Second-order bounds on the electric field gradient at B4 in 1,4-azaborine

1,4-Azaborine, C₄H₆BN, is the planar ring NH–CH–CH–BH–CH–CH, numbered 1 to 6 in that order. The ring atoms lie on a circle in the yz plane, with z pointing from its centre to N1 and numbers increasing from +z towards +y, and outside bonds are radial. Its bonds, and their symmetric copies, are N1–C2 = 1.36, C2–C3 = 1.37, C3–B4 = 1.53, N–H = 1.01, C–H = 1.09 and B–H = 1.19 Å. Ĥ is the Coulomb Hamiltonian of 6 π electrons (36 more are frozen) in 6 orbitals: π₁² π₂² π₃² of Hartree–Fock (RHF) in cc-pVDZ, and the 3 virtual π combinations closest to the STO-3G space. Its rounded integrals define a finite-basis problem, not the continuum one. Energies are in Eh, with totals counted from E(RHF) = −234.116 Eh. The Fock levels are π₁ −0.572 (58% on N1), π₂ −0.350 (28% each on C2 and C6), π₃ −0.321 (27% each on C3 and C5), π₄ 0.222 (44% on B4), π₅ 0.265 (28% each on C3 and C5) and π₆ 0.465 (37% on B4). Percentages are uncertified weights of orbitals on atoms and, below, of vectors in excitations i → a of the RHF determinant (only the largest are listed).

ψ is the lowest of 95 ¹A₁ states (in C₂v), and A is the electric field gradient at B4, Σq(3x² − r²)/r⁵ over all other charges q, about that nucleus (in a.u.). Operators are projected on these states. Enclose ⟨A⟩ in ψ with a width quadratic in the error of the trial states φ: configuration interaction truncated by excitation rank. A sharp floor under the second level may be used. Bounds are rounded outwards. Widths are taken from the printed bounds; other table entries, intermediate steps and diagnostics use unrounded values.

As exceptions, shares of the width and ratios quoted in the text come from the printed numbers. The bound s on the sine of φ's angle to ψ is rounded up.

The one-electron matrix of A has the rounded eigenvalues −0.973, 0.005, 0.007 (×2), 0.015, 0.019, and the nuclei and frozen electrons add 0.510. Filling the unrounded ones from either end with 3 pairs gives A₋ = −1.42 ≤ A ≤ A₊ = 0.6. The second ¹A₁ level (73% π₃ → π₄), rounded down, is β = 0.240. A verified Cholesky factorization of Ĥ − β plus a rank-one term proves that only ψ lies below it (this step needs the whole matrix, and is not timed below). Let E and a be the means in φ, r = (Ĥ − E)φ, σ = ‖r‖ and f = (A − a)φ. By Temple and Eckart, the sine of φ's angle to ψ is at most s = σ/√(σ² + (β − E)²).

For x ⊥ φ, subtracting [Ĥ, |x⟩⟨φ| − |φ⟩⟨x|] from A leaves ⟨A⟩ unchanged since ψ is an eigenstate (the hypervirial theorem). In φ, the mean becomes a′ = a − 2⟨r, x⟩ and the spread ρ = ‖f − Kx‖, where K is Ĥ − E projected off φ. Splitting ψ along and across φ then puts ⟨A⟩ between a′ ∓ 2sρ + s²(A∓ − a′ ∓ 2σ‖x‖), and solving Kx ≈ f removes the term linear in s.

CISDTQ has E = −0.0488 and σ = 0.003503, so s = 0.003503/√(0.003503² + 0.2888²) ≈ 0.0122. It has a = 0.401350, ‖f‖ = 0.3676 and ⟨r, f⟩ = 5.16×10⁻⁶. On f, K has mean 0.42954 and root mean square 0.45238, so the best multiple is x = (0.42954/0.45238²) f = 2.10 f, with ρ = 0.3676×√(1 − (0.42954/0.45238)²) ≈ 0.115. With x minimizing ρ among m vectors f, Kf, …:
m | ms | ρ | ‖x‖ | a′ | 2sρ | lower | upper
0 | – | 0.368 | 0 | 0.401350 | 0.00892 | 0.392 | 0.411
1 | 0.7 | 0.115 | 0.771 | 0.401328 | 0.00280 | 0.3982 | 0.4042
2 | 2 | 0.0603 | 0.898 | 0.401263 | 0.00146 | 0.3995 | 0.4028
4 | 3 | 0.0203 | 0.967 | 0.401313 | 0.000493 | 0.4005 | 0.4019
8 | 5 | 0.00167 | 0.982 | 0.401306 | 4.06×10⁻⁵ | 0.40099 | 0.40138
16 | 7 | 4.98×10⁻⁶ | 0.982 | 0.401306 | 1.21×10⁻⁷ | 0.40103 | 0.40134

At m = 16 the bounds are 0.401306 − 1.21×10⁻⁷ − 0.000147×(1.821 + 0.0069) and 0.401306 + 1.21×10⁻⁷ + 0.000147×(0.199 + 0.0069). The two terms in ρ are then 0.078% of the width, against 94% at m = 0. The last x is 61% π₃ → π₄ and 24% π₃ → π₆, and its largest contributions to a′ − a are −2.4×10⁻⁵ (π₁² π₂² π₃ → π₄ π₅² π₆²), −1.0×10⁻⁵ (π₁² π₂² π₃ → π₄² π₅² π₆) and −9.5×10⁻⁶ (π₁² π₂² π₃² → π₄² π₅² π₆²).

Diagonalization gives 0.40130, from which these errors are counted. Each row uses the first m within 15% of its best width (before clipping to A's range), and the last column divides its width by 0.0138, the distance from RHF's 0.4151 to the uncertified true 0.4013 (A₋ or A₊ marks a bound no better than that):
φ | dimension | σ | s | error of a | of the last a′ | width at m = 0 | m used | lower | upper | relative width
RHF | 1 | 0.203 | 0.647 | 0.014 | 0.0058 | 1.5 | 4 | −0.6 | A₊ | 87
CISD | 31 | 0.0499 | 0.172 | 0.0029 | 0.00038 | 0.32 | 8 | 0.344 | 0.412 | 4.9
CISDT | 64 | 0.0432 | 0.149 | 0.00072 | 0.00020 | 0.27 | 8 | 0.358 | 0.409 | 3.7
CISDTQ | 89 | 0.00350 | 0.0122 | 4.6×10⁻⁵ | 1.9×10⁻⁶ | 0.019 | 16 | 0.40103 | 0.40134 | 0.022
CISDTQ5 | 94 | 0.00242 | 0.00839 | 1.1×10⁻⁵ | 1.1×10⁻⁶ | 0.013 | 16 | 0.40117 | 0.40132 | 0.011

From CISD to CISDTQ5, s falls 21-fold, the plain width 25-fold and the corrected one 450-fold. The RHF value, 0.415104, is first excluded by CISD, and CISDTQ5 proves that correlation in this space lowers ⟨A⟩ by 0.01378 to 0.01394 a.u. ⟨A⟩ is positive, as CISD is the first to prove. Of the uncertified shift, −0.0138, changes of occupation (chiefly π₂ −0.058, π₃ −0.040, π₄ +0.036, π₅ +0.060 and π₆ +0.020) supply −0.0221. The other 0.0083 is off-diagonal, A_pq times the density matrix, with its largest terms from π₄–π₆ (2×0.455×0.0160 ≈ 0.015), π₃–π₆ (2×0.184×(−0.0114) ≈ −0.0042) and π₃–π₄ (2×0.173×(−0.0110) ≈ −0.0038).